Casimir bounds for Mn₄Cr₂ as an offset stack of two triangles

Sites 1, 6 are Cr³⁺ (s = 3/2); sites 2, 3, 4, 5 are Mn²⁺ (s = 5/2). H = Σ J Sᵢ·Sⱼ over 9 bonds (model values, cm⁻¹):
J = 4 on 1–2, 1–3, 4–6, 5–6
J = 2 on 2–3, 2–4, 3–4, 3–5, 4–5
Bound E₀, the lowest of its 20,736 energies, by splitting H into solvable pieces.

Bounds are rounded outwards (lower ones down, upper ones up). Gaps, the slack and its shares come from the printed numbers.

If H is a sum of pieces, E₀ is at least the sum of their lowest eigenvalues. S(A) sums the spins on the sites A, so S(A)² = Σ s(s+1) + 2Σ Sᵢ·Sⱼ. Two such spins of sizes a and b, coupled to c (written a ⊗ b → c), have S(A)·S(B) = [c(c+1) − a(a+1) − b(b+1)]/2. Images are under (1 6)(2 5)(3 4).

Minimizing each bond, E₀ ≥ −4×4×(3/2)×(5/2 + 1) − 5×2×(5/2)×(5/2 + 1) = −171.5. That would need S₃·S(1,2,4,5) = −5.25 − 3×8.75 = −31.5, below its minimum −25.

A star is a site with some of its neighbours. A linear program shares the couplings among stars:
  S₃·S(1,2,4,5) ≥ −(5/2)×(9 + 1) = −25; likewise S₄·S(2,3,5,6)
  S₂·S(1,3,4) ≥ −(5/2)×(13/2 + 1) = −18.75; likewise S₅·S(3,4,6)
  3 S₁·S(2,3) ≥ −3×(3/2)×(5 + 1) = −27; likewise S₆·S(4,5)
Pairs in several pieces get their full J: 3 + 1 = 4 on 1–2, 1–3; 2×1 = 2 on 2–3, 2–4, 3–4 (and pairs equivalent by symmetry). So E₀ ≥ −2×25 − 2×18.75 − 2×27 = −141.5. No weights do better: ⟨Sᵢ·Sⱼ⟩ = −5.25 on 1–2, 5–6; −3.75 on 1–3, 4–6; −6.25 on 2–3, 4–5; −7.25 on 2–4, 3–5; −7.75 on 3–4 obeys all such inequalities at this energy. But it makes S(2,3,4)² = 26.25 + 2×(−6.25 − 7.25 − 7.75) = −16.25, below its minimum 0.75.

Adding triangles:
  2.5 S₁·S(2,3) ≥ −2.5×(3/2)×(5 + 1) = −22.5; likewise S₆·S(4,5)
  0.5 S(1,2,3)² ≥ 0.5×(1/2)×(3/2) = 0.375; likewise S(4,5,6)²
  0.5 S₂·S(1,4) ≥ −0.5×(5/2)×(4 + 1) = −6.25; likewise S₅·S(3,6)
  0.5 S(2,3,4)² ≥ 0.5×(1/2)×(3/2) = 0.375; likewise S(3,4,5)²
  0.5 S₃·S(1,5) ≥ −0.5×(5/2)×(4 + 1) = −6.25; likewise S₄·S(2,6)
Pairs in several pieces get their full J: 2.5 + 1 + 0.5 = 4 on 1–2, 1–3; 2×1 = 2 on 2–3, 3–4; 1 + 2×0.5 = 2 on 2–4 (and pairs equivalent by symmetry). Subtract the squares' s(s+1) terms, 1×3.75 + 5×8.75 = 47.5. So E₀ ≥ −2×22.5 + 2×0.375 − 2×6.25 + 2×0.375 − 2×6.25 − 47.5 = −116. Bicliques such as S(1,4)·S(2,3) gain nothing.

S(A)², S(B)² and S(A)·S(B) commute, so mixed pieces are solvable too, bonded or not:
  S₃·S(1,2,4,5) + 0.25 S(1,2,4,5)² is least at 5/2 ⊗ 5 → 5/2: (−15) + 0.25×30 = −7.5 [2 images]
  −0.5 S₂·S(3,5,6) + 0.25 S(3,5,6)² is least at 5/2 ⊗ 5/2 → 5: −0.5×6.25 + 0.25×8.75 = −0.9375 [2 images]
  3 S₁·S(2,3) + 0.5 S(2,3)² is least at 3/2 ⊗ 4 → 5/2: 3×(−7.5) + 0.5×20 = −12.5 [2 images]
  −S₁·S₄ ≥ −(3/2)×(5/2) = −3.75; likewise S₃·S₆
Pairs in several pieces get their full J: 3 + 2×0.5 = 4 on 1–2; 3 + 1 = 4 on 1–3; 2×0.5 − 1 = 0 on 1–4; 0.5 − 0.5 = 0 on 1–5; 2×1 + 0.5 − 0.5 = 2 on 2–3; 1 + 2×0.5 = 2 on 2–4; 2×0.5 − 2×0.5 = 0 on 2–5; 2×1 = 2 on 3–4 (and pairs equivalent by symmetry). Subtract the squares' s(s+1) terms, 4.5×8.75 + 1×3.75 = 43.125. So E₀ ≥ −2×7.5 − 2×0.9375 − 2×12.5 − 2×3.75 − 43.125 = −92.5.

Any state's mean energy bounds E₀ from above. A collinear state with 2, 3, 6 down frustrates 2–3, 4–5 and gives −4×15 − 3×12.5 + 2×12.5 = −72.5. In a coupled state Sᵢ acts as gᵢS(A) (projection theorem), with g = 1 at first. Joining A to B adds the energy K times the product S(A)·S(B), where K = Σ J gᵢgⱼ over the bonds between them:
  Align S(1,4) to 4: g = 3/8 for s = 3/2 and 5/8 for s = 5/2.
  Align S(3,6) to 4: g = 3/8 for s = 3/2 and 5/8 for s = 5/2.
  S(1,4) with S₂, 4 ⊗ 5/2 → 3/2: product (3.75 − 20 − 8.75)/2 = −12.5, K = 4×(3/8) + 2×(5/8) = 2.75, energy −34.375; g scales by (20 − 12.5)/3.75 = 2 and −1.
  S(1,2,4) with S₅, 3/2 ⊗ 5/2 → 4: product (20 − 3.75 − 8.75)/2 = 3.75, K = 2×(5/4) = 2.5, energy 9.375; g scales by (3.75 + 3.75)/20 = 3/8 and 5/8.
  S(1,2,4,5) with S(3,6), 4 ⊗ 4 → 0: product (0 − 20 − 20)/2 = −20, K = 4×(9/32)×(5/8) + 2×(−3/8)×(5/8) + 2×(15/32)×(5/8) + 4×(3/8)×(15/32) + 2×(5/8)×(5/8) + 4×(3/8)×(5/8) = 415/128, energy −2075/32.
So E₀ ≤ −34.375 + 9.375 − 2075/32 = −2875/32, with S = 0.

method | certified E₀ | relative gap to −90.829
9 bonds | ≥ −171.500 | 89%
+ 32 stars | ≥ −141.500 | 56%
+ 4 triangles | ≥ −116.000 | 28%
+ 3 bicliques | ≥ −116.000 | 28%
8 pieces as above | ≥ −92.500 | 1.8%
SDP, ⟨O†O⟩ ≥ 0 for O linear in the spins (9 moments, <0.1 s) | ≥ −109.163 | 20%
SDP, O quadratic (75 moments, <0.1 s) | ≥ −91.079 | 0.28%
collinear | ≤ −72.500 | 20%
coupled | ≤ −89.843 | 1.1%
diagonalization (blocks ≤ 328, 0.1 s) | −90.830 to −90.829 | 0

Uncertified ⟨Sᵢ·Sⱼ⟩, averaged over images, in the ground state (coupled state in brackets): −4.61 (−4.69) on 1–2, −3.94 (−3.52) on 1–3, 5.00 (4.69) on 2–3, −7.79 (−7.81) on 2–4, −5.66 (−5.86) on 3–4. The last split's slack, −90.829 + 92.5 = 1.671, divides among its pieces by how far their means in that state (from unrounded correlations) exceed their minima:
piece | mean | minimum | share with images
3 S₁·S(2,3) + 0.5 S(2,3)² | −11.883 | −12.5 | 74%
−S₁·S₄ | −3.633 | −3.75 | 14%
S₃·S(1,2,4,5) + 0.25 S(1,2,4,5)² | −7.442 | −7.5 | 7%
−0.5 S₂·S(3,5,6) + 0.25 S(3,5,6)² | −0.895 | −0.9375 | 5%

Diagonalization finds S = 0 for the ground state. It puts other total spins, led by 1, above −90.150, so at least 0.679 cm⁻¹ higher.